He⁺ in a harmonic wire, odd in z: a short moment bootstrap, with its complete proof

An electron moves at distance r from a charge 2 fixed at the origin, and at distance ρ from the z axis. A harmonic trap centred on the origin has frequency 0 along z and 8 across. E is the lowest level with angular momentum 0 about the z axis that is odd in z. In atomic units
  H = −∇²/2 + V, with V = 32ρ² − 2/r.
A large variational calculation gives E ≈ 6.65722 (computed), and the continuum for this symmetry starts at 8. The task is to bound E from both sides without a basis set, by a proof that can be checked by hand.

The configurations are 0 ≤ ρ ≤ r. The lowest state is unique and has no nodes beyond those that its symmetry forces, so it is χ times a function of r and ρ, where χ = z. As ∇²χ = 0, ∇²(χf) = χΔf, where Δf = ∇²f + 2∇χ·∇f/χ. Then
  |∇r|² = 1, |∇ρ|² = 1, ∇r·∇ρ = ρ/r, Δr = 4/r, Δρ = 1/ρ.

Let ψ be the lowest state, ⟨X⟩ the mean of X with weight |ψ|², and g = ∇ ln(ψ/χ). For any function f, ⟨f(H − E)⟩ = 0, which after integrating by parts reads
  ⟨f|g|²/2 + f(V − E) − Δf/4⟩ = 0.
For any vector field Y, integrating by parts gives
  ⟨Y·g + div Y/2⟩ = 0,
where div includes the weight |χ|², so that div(h∇v) = ∇h·∇v + hΔv. Here Y and ∇f must stay bounded near the charges, have no jumps, and grow at most like a power, so that no boundary term is left. The bootstrap keeps a few of these identities, forgets that they come from a wave function, and allows any probability distribution of the configuration and of g that satisfies them. The bound is the lowest energy of any allowed distribution. An identity that this distribution already satisfies can't improve it alone. One that it violates may not either, if other distributions tie with it. To prove a bound, add the identities with multipliers, so that f and Y become sums, and κ multiplies the virial theorem, ⟨|g|²/2 − V′/2⟩ = 0, where V′ is the derivative of V with respect to a dilation, which multiplies each term by its degree in length. Completing the square in g gives
  ⟨f(V − E) − κV′/2 − Δf/4 + div Y/2 − |Y|²/(2(f + κ))⟩ ≤ 0, provided that f ≥ 0 and f + κ ≥ 0.
So if the function in these brackets is nowhere negative with E₀ in place of E, then (E − E₀)⟨f⟩ ≥ 0, and E ≥ E₀. “Proved” means that this was verified rigorously for all configurations by Bernstein subdivision. Proved bounds are rounded outwards. Limits are for ε → 0⁺, and a vanishing probability can still add to a mean that is large there. The distributions are rounded, so they meet even the kept identities only to within about 3% of their terms.

Each round scans a list of 11 simple identities for single additions, taking each f with its matching Y. It also looks for groups, by adding all the identities up to some degree and, if they gain, dropping the least useful in turn. It sets aside additions that gain too little, are numerically doubtful, or would bring more than 6 new identities or 10 in all. Of the rest it keeps the one with the largest estimate of ln(old gap/new gap)/(n + 1), even if another has a better bound. Here n is the number of identities added, and the gap is to the computed E. Any other additions shown are picked afterwards, and only if their bounds are worse and don't nearly tie. The tests on the distributions also come afterwards, and play no part in the choice.

Start with (1) and (2):
  (1) f = 1: ⟨|g|²⟩/2 + 32⟨ρ²⟩ − 2⟨1/r⟩ − E = 0.
  (2) Y = ∇r: ⟨∇r·g⟩ + 2⟨1/r⟩ = 0.
With f = 1 and Y = ∇r, E ≥ −0.5 is proved.
The allowed distribution with the lowest energy is about this one (computed), which no wave function has:
  probability 0.5 at r = 1/ε, ρ = 0 (far away, along the axis), with g = −∇r
  probability 0.5 at r = 1, ρ = 0 (along the axis), with g = −∇r

Round 1. Some of the candidate identities, tested on this distribution with E = −0.5:
  (3) Y = ρ∇ρ: ⟨ρ∇ρ·g⟩ + 1 = 0.
    Here the left side is 0 + 1.00 ≈ 1.00.
  (4) The virial theorem, from ⟨[H, G]⟩ = 0 for the generator G of dilations: ⟨|g|²⟩/2 − ⟨1/r⟩ − 32⟨ρ²⟩ = 0.
    Here the left side is 0.500 − 0.500 + 0 ≈ 0.000.
Adding identities to those kept so far would give (computed):
  (3): E ≥ 5.5
  (4): no gain (meaning under about 1% of what is left to gain)
Keep (3). With f = 1 and Y = 1.24∇r + 6.3ρ∇ρ, E ≥ 5.53 is proved.
The allowed distribution with the lowest energy is about this one (computed), which no wave function has:
  probability 0.6 at r = 0.43, ρ = 0.43 (perpendicular to the axis), with g = −1.24∇r − 2.71∇ρ
  probability 0.4 at r = 1/ε, ρ = 0 (far away, along the axis), with g = −1.24∇r

Round 2. Some of the candidate identities, tested on this distribution with E = 5.53:
  (5) f = ρ²: ⟨ρ²|g|²⟩/2 − 1 − 2⟨ρ²/r⟩ + 32⟨ρ⁴⟩ − E⟨ρ²⟩ = 0.
    Here the left side is 0.87 − 1.00 − 0.52 + 0.66 − 0.61 ≈ −0.60.
  (6) Y = ρ²∇r: ⟨ρ²∇r·g⟩ + 3⟨ρ²/r⟩ = 0.
    Here the left side is −0.438 + 0.774 ≈ 0.336.
  (7) f = r: ⟨r|g|²⟩/2 − ⟨1/r⟩ − 2 + 32⟨rρ²⟩ − E⟨r⟩ = 0.
    Here the left side tends to −∞.
  (8) Y = r∇r: ⟨r∇r·g⟩ + 5/2 = 0.
    Here the left side tends to −∞.
  (9) f = r²: ⟨r²|g|²⟩/2 − 5/2 − 2⟨r⟩ + 32⟨r²ρ²⟩ − E⟨r²⟩ = 0.
    Here the left side tends to −∞.
  (10) Y = r²∇r: ⟨r²∇r·g⟩ + 3⟨r⟩ = 0.
    Here the left side tends to −∞.
  (4) as above.
    Here the left side is 4.99 − 1.40 − 3.55 ≈ 0.04.
Adding identities to those kept so far would give (computed):
  (5) and (6): E ≥ 6.27
  (7) and (8): no gain
  (9) and (10): no gain
  (4): no gain
Keep (5) and (6). Leaving one of them out would give, for example (computed):
  (5) alone: no gain
With f = 1 + 0.6ρ² and Y = (1 + 4ρ²)∇r + 7.44ρ∇ρ, E ≥ 6.25 is proved.
The allowed distribution with the lowest energy is about this one (computed), which no wave function has:
  probability 0.71 at r = 1/ε + 0.19, ρ = 0.19 (far away, along the axis), with g = −1.12∇r − 1.38∇ρ
  probability 0.29 at r = 0.54, ρ = 0.54 (perpendicular to the axis), with g = −1.84∇r − 3.42∇ρ
  probability 0.62ε at r = ε, ρ = 0 (at the origin, along the axis), with g = −∇r

Round 3. Some of the candidate identities, tested on this distribution with E = 6.25:
  (7) as above.
    Here the left side tends to −∞.
  (8) as above.
    Here the left side tends to −∞.
  (11) Y = rρ∇ρ: ⟨rρ∇ρ·g⟩ + ⟨r⟩ + ⟨ρ²/r⟩/2 = 0.
    Here the left side tends to +∞.
  (4) as above.
    Here the left side is 5.13 − 1.16 − 3.53 ≈ 0.44.
Adding identities to those kept so far would give (computed):
  (7) and (8): no gain
  (4), (7), (8) and (11): E ≥ 6.60
  (4): E ≥ 6.28
Keep (4), (7), (8) and (11). Leaving one of them out would give, for example (computed):
  (7), (8) and (11) alone: E ≥ 6.57
  (4), (7) and (8) alone: E ≥ 6.28
With none left out, the optimum is near f = 1 + 2.45r + 0.0412ρ², Y = (2.37 + 4.09r + 0.341ρ²)∇r + (3.48ρ + 19.6rρ)∇ρ and κ = 0.281. To more digits, its bound is 6.604.
One more round was tried, but did not end in a better proved bound. The best bound proved along the way, by Bernstein subdivision, is E ≥ 6.602, with f = 1 + 2.5r + 0.04ρ², Y = (2.401 + 4.177r + 0.3ρ²)∇r + (3.41ρ + 20rρ)∇ρ and κ = 0.3.

No short proof is found for E₀ = 6.6 or 6.58, so settle for E₀ = 6.56. Try larger and larger scales for the multipliers, rounding them to whole numbers one at a time and optimizing the rest again. The shortest proof found has f = 13 + 33r + ρ², Y = (32 + 55r + 4ρ²)∇r + (44ρ + 264rρ)∇ρ and κ = 4. Then
  Δf = 132/r + 4
  div Y = 128/r + 363 + 528r + 288ρ²/r
  |Y|² = (32 + 55r + 4ρ²)² + (44ρ + 264rρ)² + 2ρ(32 + 55r + 4ρ²)(44ρ + 264rρ)/r
  U = f(V − E₀) − κV′/2 − Δf/4 + div Y/2 = 1/r + 29.22 + 47.52r + 142ρ²/r + 281.44ρ² + 1056rρ² + 32ρ⁴
No term of f or of f + κ is negative, so it remains to show that 2(f + κ)U ≥ |Y|². Multiply by D = 25r, which is positive:
  2DU = 50 + 1461r + 2376r² + 7100ρ² + 14072rρ² + 52800r²ρ² + 1600rρ⁴
  D|Y|² = 25600r + 88000r² + 70400ρ² + 75625r³ + 598200rρ² + 1317800r²ρ² + 8800ρ⁴ + 1742400r³ρ² + 53200rρ⁴
  N = D(2(f + κ)U − |Y|²) = 850 + 887r + 605r² + 50350ρ² + 2783r³ − 123215rρ² + 46552r²ρ² − 1700ρ⁴ − 11928rρ⁴ + 105600r²ρ⁴ + 1600rρ⁶
N/(D(f + κ)²) is lowest near r = 0.86, ρ = 0.4, so try simple squares, including some that are small there, along with factors that can't be negative in any configuration, and choose among them by linear programming:
  N = 100ρ²(31 + 3ρ²)(4 − 5r)² + 3800r²(1 − 5ρ²)² + 100(1 − r)²(7 + 20r) + 6500ρ²(r² − ρ²) + 150 + 287r + 105r² + 750ρ² + 783r³ + 785rρ² + 552r²ρ² + 72rρ⁴ + 3100r²ρ⁴ + 1600rρ⁶
In the final forms, every term is a product of squares and of factors that are nonnegative in the allowed ranges, so N ≥ 0 everywhere, and E ≥ 6.56.

For an upper bound, try ψ = χP exp(−S), with S = αr and P a polynomial. With the parameters optimized (computed), a constant polynomial gives 10.0000. Add up to three more terms, one at a time, for as long as each closes at least 5% of the gap to the computed E and leaves the working short.
For the first of them, eight candidates are tried. The best, and a few of those that do clearly worse, would give:
  r²: 9.1655
  r³: 9.1879
  r² − ρ²: 8.0331
  ρ²: 8.8129
Keep r² − ρ².
The other seven are tried for the next term, and are listed in the same way:
  rρ²: 7.8388
  r⁴: 7.7591
  r: 7.9944
Keep r⁴.
The other six are tried for the next term, and are listed in the same way:
  ρ⁴: 7.7006
  r³: 7.7573
  r: 7.7228
  ρ²: 7.7513
  rρ²: 7.7580
Keep ρ⁴.

Take S = 19r/4 and P = 2 + 18(r² − ρ²) − 4r⁴ + 3ρ⁴. By the variational principle E ≤ ⟨WP² + |∇P|²/2⟩/⟨P²⟩, where ⟨X⟩ is now the mean of X with weight |χ|² exp(−2S). Here
  W = V + ΔS/2 − |∇S|²/2 = 15/(2r) − 361/32 + 32ρ²
  P² = 4 + 72r² − 72ρ² + 308r⁴ − 648r²ρ² + 336ρ⁴ − 144r⁶ + 144r⁴ρ² + 108r²ρ⁴ − 108ρ⁶ + 16r⁸ − 24r⁴ρ⁴ + 9ρ⁸
  |∇P|²/2 = 648r² − 648ρ² − 576r⁴ + 576r²ρ² + 128r⁶ − 192r²ρ⁴ + 72ρ⁶
Averaged over directions with weight |χ|², ρ² → 2r²/5, ρ⁴ → 8r⁴/35, ρ⁶ → 16r⁶/105, ρ⁸ → 128r⁸/1155 and ρ¹⁰ → 256r¹⁰/3003. The radial integral has the weight r⁴, with r from 0 to ∞. Every integrand is then a polynomial times an exponential, and ∫rⁿ exp(−kr) = n!/kⁿ⁺¹.
With the exact means, ⟨P²⟩ ≈ 31.6506 and ⟨WP² + |∇P|²/2⟩ ≈ 244.167, which proves E ≤ 7.7145.

Together, 6.56 ≤ E ≤ 7.7145, a window of 1.1545. The continuum for this symmetry starts at 8, so the state is bound.